How much charge puts AlHe¹⁴⁺'s 1sσ level at −800/9?

An electron in ℝ³ has H = −½Δ − λ(13/r_A + 2/r_B) in atomic units, with A and B fixed 0.15 apart. 1sσ is the lowest level with axial angular momentum 0. We enclose the coupling λ at which its energy is −800/9.

Bounds are rounded outwards (lower ones down, upper ones up), and the denominator ⟨P·WP⟩ is rounded down. Gaps come from the printed bounds.

Put ξ = (r_A+r_B)/0.15, η = (r_B−r_A)/0.15 and ψ = e^(−ξ)P(ξ,η). Times 2r_Ar_B, the equation becomes LP = λWP, with W = 2.25ξ + 1.65η ≥ 0.6 and
LP = −(ξ²−1)(P_ξξ − 2P_ξ) − 2ξ(P_ξ − P) − (1−η²)(P_ηη − P) + 2ηP_η.
L is symmetric for the weight e^(−2ξ), under which ξ and η are independent, with ⟨ξ⟩ = 3/2, ⟨ξ²⟩ = 5/2, ⟨η²⟩ = 1/3, ⟨η⁴⟩ = 1/5, ⟨η⁶⟩ = 1/7, ⟨η⁸⟩ = 1/9 and ⟨η¹⁰⟩ = 1/11.

λ is the lowest eigenvalue of this problem, and Temple's bound needs a floor ρ under the second. The values of 1/λ are the eigenvalues of the attraction relative to −½Δ + 800/9. For one charge Z they are (3/40)Z times 1 (once), 1/2, 1/3, …, from hydrogen's levels at m = 0. By Weyl's inequality, the sum's second is at most A's second plus B's first. So 1/λ₂ ≤ (39/40)(1/2) + (3/20)(1), and ρ = 80/51 will do. Adding the two top ones already gives λ ≥ 8/9.

L acts as
L(1) = 1 + 2ξ − η²,
L(η) = 3η + 2ξη − η³,
L(η²) = −2 + 7η² + 2ξη² − η⁴,
L(η³) = −6η + 13η³ + 2ξη³ − η⁵,
so P = 17 + 14η + 7η² + 2η³ has LP = 3 + 34ξ + 30η + 28ξη + 32η² + 14ξη² + 12η³ + 4ξη³ − 7η⁴ − 2η⁵ and WP = 38.25ξ + 28.05η + 31.5ξη + 23.1η² + 15.75ξη² + 11.55η³ + 4.5ξη³ + 3.3η⁴.
Then ⟨P·LP⟩/⟨P·WP⟩ ≈ 1803.632/1891.948, the mean, is between 0.95331 and 0.95333, so λ ≤ 0.95333. The residual f = LP − 0.95WP is
3 − 2.3375ξ + 3.3525η − 1.925ξη + 10.055η² − 0.9625ξη² + 1.0275η³ − 0.275ξη³ − 10.135η⁴ − 2η⁵.
Averaged over η, f² is about 22.732 − 27.548ξ + 8.6068ξ², and its exact coefficients give ⟨f²⟩ ≤ 2.93. The variance is at most ⟨f²/W⟩/⟨P·WP⟩, and W ≥ 0.6 puts that under 2.93/(0.6×1891.948) ≤ 0.00259. Temple's bound, mean − variance/(ρ − mean), is λ ≥ 0.95331 − 0.00259/(80/51 − 0.95333) ≥ 0.9491.

Goerisch's device recovers what W ≥ 0.6 wastes: for any polynomial w, ⟨f²/W⟩ ≤ 2⟨fw⟩ − ⟨Ww²⟩ + ⟨(f−Ww)²⟩/0.6. From 4.89 at w = 0, the best w of degrees (0,1) in ξ and η gives 4.83 (λ ≥ 0.94916), (1,2) gives 2.06 (λ ≥ 0.95154), (1,4) gives 1.20 (λ ≥ 0.95227), (2,6) gives 0.825 (λ ≥ 0.95260) and (4,8) gives 0.739 (λ ≥ 0.95267).

At w = 0, dropping any term but the 17 from 17 + 14η + 7η² + 2η³ leaves only λ ≤ 1.07 without 14η, [0.652, 0.971] without 7η² and [0.924, 0.955] without 2η³.

Lehmann's method maximizes Temple's bound over all P of given degrees in ξ and η, still with ρ = 80/51. The small w has the same degrees as P, and the large w, which the gap refers to, one more in ξ and two more in η. Each row raises whichever degree turns out to help more.
degrees | λ ≥ (small w) | λ ≥ (large w) | λ ≤ | gap/λ | time
(0,0) | none | 0.786 | 1.087 | 32% | 2 ms
(0,1) | 0.817 | 0.926 | 0.969 | 4.5% | 3 ms
(0,2) | 0.9376 | 0.9491 | 0.9540 | 0.51% | 5 ms
(0,3) | 0.94955 | 0.95239 | 0.95331 | 0.097% | 6 ms
(1,3) | 0.95235 | 0.95284 | 0.95310 | 0.027% | 20 ms
(1,4) | 0.952797 | 0.952997 | 0.953076 | 0.0083% | 30 ms
(2,4) | 0.953019 | 0.953052 | 0.953068 | 0.0017% | 50 ms
(3,4) | 0.9530496 | 0.9530612 | 0.9530671 | 0.00062% | 90 ms
(3,5) | 0.9530601 | 0.9530646 | 0.9530669 | 0.00024% | 0.1 s

By scaling, charges 13 and 2 at the distance 0.15λ have the energy (−800/9)/λ². By the virial theorem, distance times energy falls as they part, so AlHe¹⁴⁺ at 0.15 has 1sσ below (−800/9)/0.953067 ≤ −93.26.